Two equal rooms joined by one door

The hard box 0 < x < 12, 0 < y < 10 has a thin hard wall at x = 6, open for 1 < y < 5. Bound the lowest levels of the continuum −∇².

Bounds, including those on the lowest level's shift, are rounded outwards (lower ones down, upper ones up). Gaps and the shift come from the printed numbers.

Without the wall, the first levels are 61π²/3600 = 0.1672 and 17π²/450 = 0.372852. With the door shut, the first is 17π²/450 = 0.372852. At energy E, the mode sin qy with q = mπ/10 has κ = √(q² − E), and with unit value at the wall and zero at both ends, its slope drops there by D = 2κ coth 6κ.

Weinstein's method lowers the levels by relaxing ψ = 0 on the wall to the single condition ∫gψ dy = 0. Take g = 1 on (0, 0.75), 6 on (0.75, 1), 12 on (5, 5.25) and 1 on (5.25, 10), so that G = ∫g sin qy dy = [1 + 5 cos(3q/4) − 6 cos(q) + 12 cos(5q) − 11 cos(21q/4) − cos(10q)]/q. At E = 0.278:

m | κ | D | G | G²/D ≤
1 | 0.42344i | −1.2354 | 6.4253 | −33.41
2 | 0.34174 | 0.7065 | −2.442 | 8.45
3 | 0.7812 | 1.563 | −0.310 | 0.07
4 | 1.1407 | 2.281 | 2.0875 | 1.92
5 | 1.4797 | 2.959 | 5.171 | 9.04
6 | 1.8097 | 3.619 | 0.232 | 0.02
7 | 2.135 | 4.270 | −0.279 | 0.02
8 | 2.4573 | 4.915 | 2.550 | 1.33
9 | 2.778 | 5.556 | 4.328 | 3.38
10 | 3.097 | 6.194 | −0.559 | 0.06

The later terms add at most 8.79, for a total of at most −0.33. A negative total means that the constraint removes the one level below E, so λ₁ ≥ 0.278. From above, let ψ solve −∇²ψ = Eψ in each room. Across the door it is piecewise linear, with 0 at the ends and 3 at 1.5, 6 at 3 and 4 at 4.5. Its transform is F = [−6 sin(q) + 4 sin(3q/2) + 10/3 sin(3q) + 20/3 sin(9q/2) − 8 sin(5q)]/q². At E = 0.296:

m | κ | D | F | F²D ≤
1 | 0.44419i | −1.721 | 12.596 | −273.0
2 | 0.3143 | 0.6582 | 12.512 | 103.1
3 | 0.76959 | 1.539 | 2.462 | 9.4
4 | 1.13276 | 2.2655 | −4.9267 | 55.0
5 | 1.4736 | 2.947 | −3.968 | 46.5
6 | 1.8047 | 3.609 | −0.292 | 0.4
7 | 2.131 | 4.262 | 0.108 | 0.1
8 | 2.4537 | 4.907 | −1.432 | 10.1
9 | 2.7746 | 5.549 | −1.211 | 8.2
10 | 3.094 | 6.188 | 0.270 | 0.5

The later terms add at most 34.3, for a total of at most −5.4. This has the sign of ∫|∇ψ|² − Eψ², so λ₁ ≤ 0.296. With several functions of each kind the sums become matrices, whose negative eigenvalues count the levels. The first row below starts afresh, with a constant g on each piece of wall and a single hat function in each door, and later rows subdivide these, most finely near the wall's tips. Levels that the first row already fixes to within 0.05% are left out.

functions g, ψ | λ₁ | λ₃ | λ₅ | λ₁'s gap/shift | time
2, 1 | 0.254 to 0.311 | 0.567 to 0.598 | 0.842 to 0.932 | 69% | 0.2 s
7, 5 | 0.2877 to 0.2933 | 0.5798 to 0.5861 | 0.8961 to 0.9050 | 6.8% | 0.2 s
14, 11 | 0.2898 to 0.2911 | 0.5831 to 0.5843 | 0.8992 to 0.9012 | 1.6% | 0.2 s
29, 21 | 0.29034 to 0.29048 | 0.5836 to 0.5838 | 0.9000 to 0.9003 | 0.17% | 0.4 s

The shift of λ₁ from the shut room is 0.08237 to 0.08252, and the table divides by the first. This shift is also the splitting from the lowest odd state, since that ignores the door.